Inner projections for two anyons with statistics parameter 3/4 in a trap, with inverse-quartic repulsion

Two anyons in a plane gain the phase exp(iπα), α = 3/4, on exchange, and their wavefunction vanishes at contact. They have H = ½(p₁² + p₂² + r₁² + r₂²) + V in oscillator units, with V = 80/r⁴ at distance r. E is the lowest level with relative angular momentum −2 + α and an unexcited centre of mass.

Bounds are rounded outwards (lower ones down, upper ones up). Gaps come from the printed numbers.

Write the state as f(r) times the free r^(5/4) exp(−r²/4). On f, H = 13/4 + K + V, and means ⟨…⟩ have the weight r^(7/2) exp(−r²/2). Here Krᵏ = k rᵏ − k(k + 5/2) rᵏ⁻², so Kr = −(7/2)/r + r and Kr² = −9 + 2r². Its levels are 0, 2, 4, 6, … ⟨Krᵏ⟩ = 0 and ⟨r⟩ = μ = √2 Γ(11/4)/Γ(9/4) ≈ 2.007553 give ⟨r⁻¹⟩ = (2/7)μ, ⟨r²⟩ = 9/2, ⟨r³⟩ = (11/2)μ, ⟨r⁴⟩ = 117/4, ⟨r⁵⟩ = (165/4)μ, ⟨r⁶⟩ = 1989/8, ⟨r⁷⟩ = (3135/8)μ and ⟨r⁸⟩ = 41769/16.

Schwarz's inequality gives V ≥ |g⟩⟨g|/⟨g²/V⟩ for any g. Choosing g = (K − ε)f makes this weaker repulsion solvable: it lifts as many of K's levels above ε as the quadratic form G = ⟨fg⟩ + ⟨g²/V⟩ has negative directions. Try f = 1, with Kf = 0 and 1/V = r⁴/80:
⟨r⁴f²⟩ = ⟨r⁴⟩ = 117/4.
So G = (117/320)ε² − ε, negative from 0 to 2.735. K's next level is 2, so this proves only E − 13/4 ≥ 2.

At ε = 2.349, two levels must be lifted:
f = 1 − 0.16915r − 0.060226r²
g ≈ 0.592025/r − 1.80697 + 0.228183r + 0.0210189r² (used unrounded)
⟨fg⟩ ≈ −0.3848
⟨g²/V⟩ ≈ 0.2236;
f = 1 − 1.9055r + 0.82512r²
g ≈ 6.66925/r − 9.77508 + 2.57052r − 0.287967r² (used unrounded)
⟨fg⟩ ≈ −2.161546
⟨g²/V⟩ ≈ 2.161369.
G ≈ [[−0.1612, −5.91×10⁻⁶], [−5.91×10⁻⁶, −0.000177]] is negative definite, so E − 13/4 ≥ 2.349. Bazley's projection on 1, 2, 4, 8 and 16 of K's eigenfunctions gives 2.000, 2.235, 2.355, 2.37231 and 2.372462.

Building f from the first n of 1, r, r², …, with Rayleigh–Ritz in the same, encloses E − 13/4. Gaps are relative to V's shift of this level, about 2.37.
n | lower | upper | gap | time
2 | 1.99 | 6.03 | 170% | 9 ms
3 | 2.34 | 2.61 | 11% | 10 ms
4 | 2.365 | 2.381 | 0.68% | 10 ms
6 | 2.3723 | 2.3742 | 0.080% | 20 ms
8 | 2.37241 | 2.37258 | 0.0072% | 30 ms
12 | 2.3725115 | 2.3725170 | 0.00023% | 50 ms
16 | 2.37251436 | 2.37251474 | 1.6×10⁻⁵% | 90 ms
24 | 2.3725144453 | 2.3725144488 | 1.5×10⁻⁷% | 0.27 s
So 5.6225144453 ≤ E ≤ 5.6225144488.